Solvable potentials from below for a quartic single well

(a) A particle on the line has H = −d²/dx² + V with V = x⁴/2 − x²/2 − x (ħ²/2m = 1). E₀ < E₁ < … are its levels. Bound the first levels from below, each by its own solvable potential, and enclose the spacing E₁ − E₀.
(b) As in (a), with V = x⁴/2 − x²/2 − 4x.

Bounds are rounded outwards (lower ones down, upper ones up). Percentages and bounds on E₁ − E₀ come from the rounded numbers as printed.

(a) By the min–max principle, V ≥ V₀ + C everywhere puts each level at least C above the matching level of V₀. The best V₀ can differ for each n.

Level n = 0. The harmonic potential V₀ = 9x²/16 − 27x/32 has levels eₙ = (3/4)(2n + 1) − 81/256. Since
  V − V₀ + 3/4 = x⁴/2 − 17x²/16 − 5x/32 + 3/4 = (1/2)(x² − 9/8)² + (1/16)(x − 5/4)² + 5/256 ≥ 0
min–max gives E₀ ≥ 111/256 − 3/4 = −81/256.

Level n = 1. The harmonic potential V₀ = x² − x has levels eₙ = (2n + 1) − 1/4. Since
  V − V₀ + 9/8 = x⁴/2 − 3x²/2 + 9/8 = (1/2)(x² − 3/2)² ≥ 0
min–max gives E₁ ≥ 11/4 − 9/8 = 13/8.

Level n = 2. The harmonic potential V₀ = 49x²/36 − 49x/54 has levels eₙ = (7/6)(2n + 1) − 49/324. Since
  V − V₀ + 23/12 = x⁴/2 − 67x²/36 − 5x/54 + 23/12 = (1/2)(x² − 15/8)² + (1/72)(x − 10/3)² + 47/10368 ≥ 0
min–max gives E₂ ≥ 1841/324 − 23/12 = 305/81.

Upper bounds. The eigenvalues of H on any two-dimensional subspace, its Ritz values, lie above E₀ and E₁ in turn. Take φ = e^(−5(x − 1/4)²/8) and the orthogonal χ = (x − 1/4)φ. Matrix elements are taken as (g, Hh) = ∫(g′h′ + Vgh). Averaging over the normalized φ², x is Gaussian with mean 1/4 and variance 2/5, so ⟨x⟩ = 1/4, ⟨x²⟩ = 37/80, ⟨x³⟩ = 101/320, ⟨x⁴⟩ = 4057/6400, ⟨x⁵⟩ = 3397/5120 and ⟨x⁶⟩ = 146809/102400. Then
  (φ, Hφ) = ⟨x⁴/2 + 17x²/16 − 57x/32 + 25/256⟩ = 4057/12800 + 629/1280 − 57/128 + 25/256 = 5897/12800
  (φ, Hχ) = ⟨x⁵/2 − x⁴/8 + 17x³/16 − 131x²/64 − 181x/256 + 295/1024⟩ = 3397/10240 − 4057/51200 + 1717/5120 − 4847/5120 − 181/1024 + 295/1024 = −99/400
  (χ, Hχ) = ⟨x⁶/2 − x⁵/4 + 35x⁴/32 − 37x³/16 − 185x²/128 + 279x/256 + 3481/4096⟩ = 146809/204800 − 3397/20480 + 28399/40960 − 3737/5120 − 1369/2048 + 279/1024 + 3481/4096 = 6197/6400
  ‖χ‖² = ⟨x² − x/2 + 1/16⟩ = 37/80 − 1/8 + 1/16 = 2/5
The Ritz values solve (E − 5897/12800)(E − 6197/2560) = 9801/64000, so E₀ ≤ 18441/12800 − √((49/50)² + 9801/64000) < 0.39 and E₁ ≤ 18441/12800 + √((49/50)² + 9801/64000) < 2.50.

So −0.32 ≤ E₀ ≤ 0.39 and 1.62 ≤ E₁ ≤ 2.50, which gives 1.23 ≤ E₁ − E₀ ≤ 2.82. Numerically (not certified) the levels are 0.316, 2.424 and 5.081, so the lower bounds −0.32, 1.62 and 3.76 miss by 30%, 38% and 63% of the first spacing.

(b) Level n = 0. The harmonic potential V₀ = 25x²/16 − 125x/32 has levels eₙ = (5/4)(2n + 1) − 625/256. Since
  V − V₀ + 7/3 = x⁴/2 − 33x²/16 − 3x/32 + 7/3 = (1/2)(x² − 17/8)² + (1/16)(x − 3/4)² + 31/768 ≥ 0
min–max gives E₀ ≥ −305/256 − 7/3 = −2707/768.

Level n = 1. The harmonic potential V₀ = 16x²/9 − 32x/9 has levels eₙ = (4/3)(2n + 1) − 16/9. Since
  V − V₀ + 27/8 = x⁴/2 − 41x²/18 − 4x/9 + 27/8 = (1/2)(x² − 5/2)² + (2/9)(x − 1)² + 1/36 ≥ 0
min–max gives E₁ ≥ 20/9 − 27/8 = −83/72.

Level n = 2. With the same comparison to V₀ = 16x²/9 − 32x/9, min–max gives E₂ ≥ 44/9 − 27/8 = 109/72.

Upper bounds. Take φ = e^(−(x − 1)²) and the orthogonal χ = (x − 1)φ. Averaging over the normalized φ², x is Gaussian with mean 1 and variance 1/4, so ⟨x⟩ = 1, ⟨x²⟩ = 5/4, ⟨x³⟩ = 7/4, ⟨x⁴⟩ = 43/16, ⟨x⁵⟩ = 71/16 and ⟨x⁶⟩ = 499/64. Then
  (φ, Hφ) = ⟨x⁴/2 + 7x²/2 − 12x + 4⟩ = 43/32 + 35/8 − 12 + 4 = −73/32
  (φ, Hχ) = ⟨x⁵/2 − x⁴/2 + 7x³/2 − 31x²/2 + 14x − 2⟩ = 71/32 − 43/32 + 49/8 − 155/8 + 14 − 2 = −3/8
  (χ, Hχ) = ⟨x⁶/2 − x⁵ + 4x⁴ − 19x³ + 55x²/2 − 12x + 1⟩ = 499/128 − 71/16 + 43/4 − 133/4 + 275/8 − 12 + 1 = 43/128
  ‖χ‖² = ⟨x² − 2x + 1⟩ = 5/4 − 2 + 1 = 1/4
The Ritz values solve (E + 73/32)(E − 43/32) = 9/16, so E₀ ≤ −15/32 − √((29/16)² + 9/16) = −15/32 − √985/16 < −2.4 and E₁ ≤ −15/32 + √((29/16)² + 9/16) = √985/16 − 15/32 < 1.5.

So −3.6 ≤ E₀ ≤ −2.4 and −1.2 ≤ E₁ ≤ 1.5, which gives 1.2 ≤ E₁ − E₀ ≤ 5.1. Numerically (not certified) the levels are −2.48, 1.34 and 4.57, so the lower bounds −3.6, −1.2 and 1.5 miss by 29%, 66% and 80% of the first spacing.